The second ⁴P° level of Ar¹⁵⁺, by projecting the repulsion

Ar¹⁵⁺ has three electrons around a clamped point nucleus of charge Z = 18. In the continuum, H = Σᵢ(pᵢ²/2 − 18/rᵢ) + Σᵢ<ⱼ 1/rᵢⱼ hartree. The sector ⁴P° has spin 3/2, L = 1 and odd parity, with multiplets at E₁ ≤ E₂ ≤ …. Enclose E₂.

Bounds and ranges are rounded outwards (lower ends down, upper ends up), with the blocks' levels rounded down. The shares kept and each step's gap come from the printed numbers.

Without repulsion the orbitals lie at −162/n², and ⁴P° begins with 1s2s2p at −243; 1s2s3p, 1s2p3s and 1s2p3d at −220.5. So E₂ ≥ −220.5. As Z → ∞ the second level becomes 96.3% 1s2s3p, 2.5% 1s2p3d and 1.2% 1s2p3s. The hydrogenic Slater integrals of 1s2s3p, in units of Z, are F⁰ = 17/81, G⁰ = 16/729 for 1s2s; F⁰ = 1783/16384, G¹ = 891/65536 for 1s3p; F⁰ = 35161/390625, G¹ = 82944/9765625 for 2s3p.

For a projector P on pair functions, Cauchy–Schwarz gives 1/r₁₂ ≥ P(P r₁₂ P)⁻¹P (Bazley). With a single function this replaces ⟨1/r₁₂⟩ by 1/⟨r₁₂⟩. At Z = 18 the three pairs of 1s2s3p ⁴P° are:
pair | number | ⟨1/r₁₂⟩ | ⟨r₁₂⟩ | share kept
1s2s ³S | 1 | F⁰ − G⁰ = 3.383 | 0.3479 | 85%
1s3p ³P° | 1 | F⁰ − G¹/3 = 1.877 | 0.7020 | 76%
2s3p ³P° | 1 | F⁰ − G¹/3 = 1.569 | 0.7828 | 81%
Summed over pairs, that keeps 5.58 of a repulsion of 6.83. With 1s2p3d and 1s2p3s mixed in, the first-order repulsion is 0.37718Z = 6.79.

Let P cover all pairs from 1s–3s, 2p–3p, 3d, so that an electron outside this set feels no repulsion. Lower all omitted orbitals of each l to the first of them, written for instance ≥4p (Fox). This comparison Hamiltonian splits into blocks. The inner block, with all three in the set, has 16 states, starting at −234.4004 and −214.7088. The others have infinitely degenerate levels. Here are the lowest few, one for each symmetry of the core, which is named by its largest component:
1s2s ³S + ≥4p: −199.5182 − 162/16 ≥ −209.6432
1s2p ³P° + ≥4s: −198.9900 − 162/16 ≥ −209.1150
1s3d ³D + ≥4p: −178.3012 − 162/16 ≥ −188.4262
1s + ≥4s, ≥4p: −162.0000 − 162/16 − 162/16 ≥ −182.2500
No such block undercuts −214.7088, so E₂ ≥ −214.7088.

Next we add hydrogenic shells or compact orbitals r^(l+j) exp(−14.4r), j = 0, 1, …, whose one-electron levels are also replaced by lower bounds. Compact (1,1) means one s and one p in all. At each step E₂ lies above the lesser of the two block columns, and below full CI in the same orbitals, all verified in interval arithmetic. Gaps are relative to 6.6074, the best CI energy's rise above −220.5, and times leave out the integrals and the other moves.
step | added | states | inner block's second level | lowest other block | CI | gap | seconds | other moves tried, and their gaps
1 | 1s–3s, 2p–3p, 3d | 16 | −214.7088 | ³S + ≥4p at −209.6432 | −213.6617 | 16% | 0.07 | –
2 | compact (1,1) | 42 | −214.2043 | ³S + ≥4p at −209.3645 | −213.7224 | 7.3% | 0.03 | 4s, 4p: 12%
3 | compact (2,2,1) | 124 | −214.0135 | ³S + ≥4p at −209.3140 | −213.8042 | 3.2% | 0.05 | 4s, 4p: 4.5%
4 | compact (3,3,2,1) | 320 | −213.9463 | ³S + ≥4p at −209.3022 | −213.8494 | 1.5% | 0.2 | 4s, 4p: 1.6%; 4d: 3.0%
5 | compact (5,4,3,2) | 752 | −213.9186 | ³S + ≥4p at −209.2974 | −213.8735 | 0.68% | 0.09 | 4s, 4p: 0.72%; 4d: 1.4%
6 | compact (7,6,5,4,3) | 2852 | −213.9013 | ³S + ≥4p at −209.2936 | −213.8897 | 0.18% | 0.3 | 4s, 4p: 0.35%; 4d: 0.66%
7 | 4s, 4p | 3372 | −213.9005 | ³P° + ≥4d at −208.6432 | −213.8924 | 0.12% | 0.3 | 4d: 0.17%
8 | 4d | 3825 | −213.9003 | ³S + ≥5p at −205.6485 | −213.8926 | 0.12% | 0.4 | 5s, 5p: 0.12%
Thus −213.9003 ≤ E₂ ≤ −213.8926, from step 8.

These diagnostics are uncertified, and use unrounded values. The last CI state's repulsion of 6.42 comes mainly from the pair symmetries below. The fourth column is the share that the projection misses in each step's own CI state. The last is how far the second inner level, whichever state that then is, falls if this symmetry's repulsion is dropped.
symmetry | pairs | repulsion | missed at steps 1–8 | fall
³P° | 2.00 | 3.21 | 19%, 4.7%, 1.5%, 0.67%, 0.33%, 0.12%, 0.12%, 0.12% | 4.95
³S | 0.97 | 3.17 | 11%, 1.7%, 0.64%, 0.36%, 0.22%, 0.11%, 0.11%, 0.10% | 3.29
³D | 0.03 | 0.0441 | 15%, 15%, 4.2%, 1.1%, 0.36%, 0.038%, 0.038%, 0.025% | 0.823
In all 0.0071 is missed, 53% of it in ³P° pairs, against a last gap of 0.0077. Traces aside, the CI state (in brackets, the inner block's) has 1.974 (1.974) s, 1.000 (1.000) p and 0.026 (0.026) d electrons, and in unscreened orbitals it includes 93.8% (93.8%) 1s2s3p, 2.5% (2.5%) 1s2p3d, 1.4% (1.4%) 1s2s4p and 1.2% (1.2%) 1s2p3s.

The ⁴P° continuum starts at the lowest ³S level of Ar¹⁶⁺, which a separate calculation puts in [−199.1651, −199.1649]. So E₂ is bound by 14.7275 to 14.7354 hartree (400.75 to 400.98 eV). Step 8's other eigenvalues put E₁ in [−233.4206, −233.4071]. With the inner block's next level in place of its second, the lower bound on E₃ first clears −213.8926 at step 2, with −213.8078, and reaches −213.4545 at step 8, which proves E₃ − E₂ ≥ 0.4381.

Beyond first order, Δ = E₂ + (49/72)Z² − 0.37718Z lies in [−0.1896, −0.1818]. Projection and CI at other charges give:
Si¹¹⁺, Z = 14 (1s–6s, 2p–6p, 3d–4d + 25 compact): E₂ in [−128.2963, −128.2909], Δ in [−0.1880, −0.1825]
Fe²³⁺, Z = 26 (1s–4s, 2p–4p, 3d–4d + 25 compact): E₂ in [−450.442, −450.430], Δ in [−0.194, −0.181]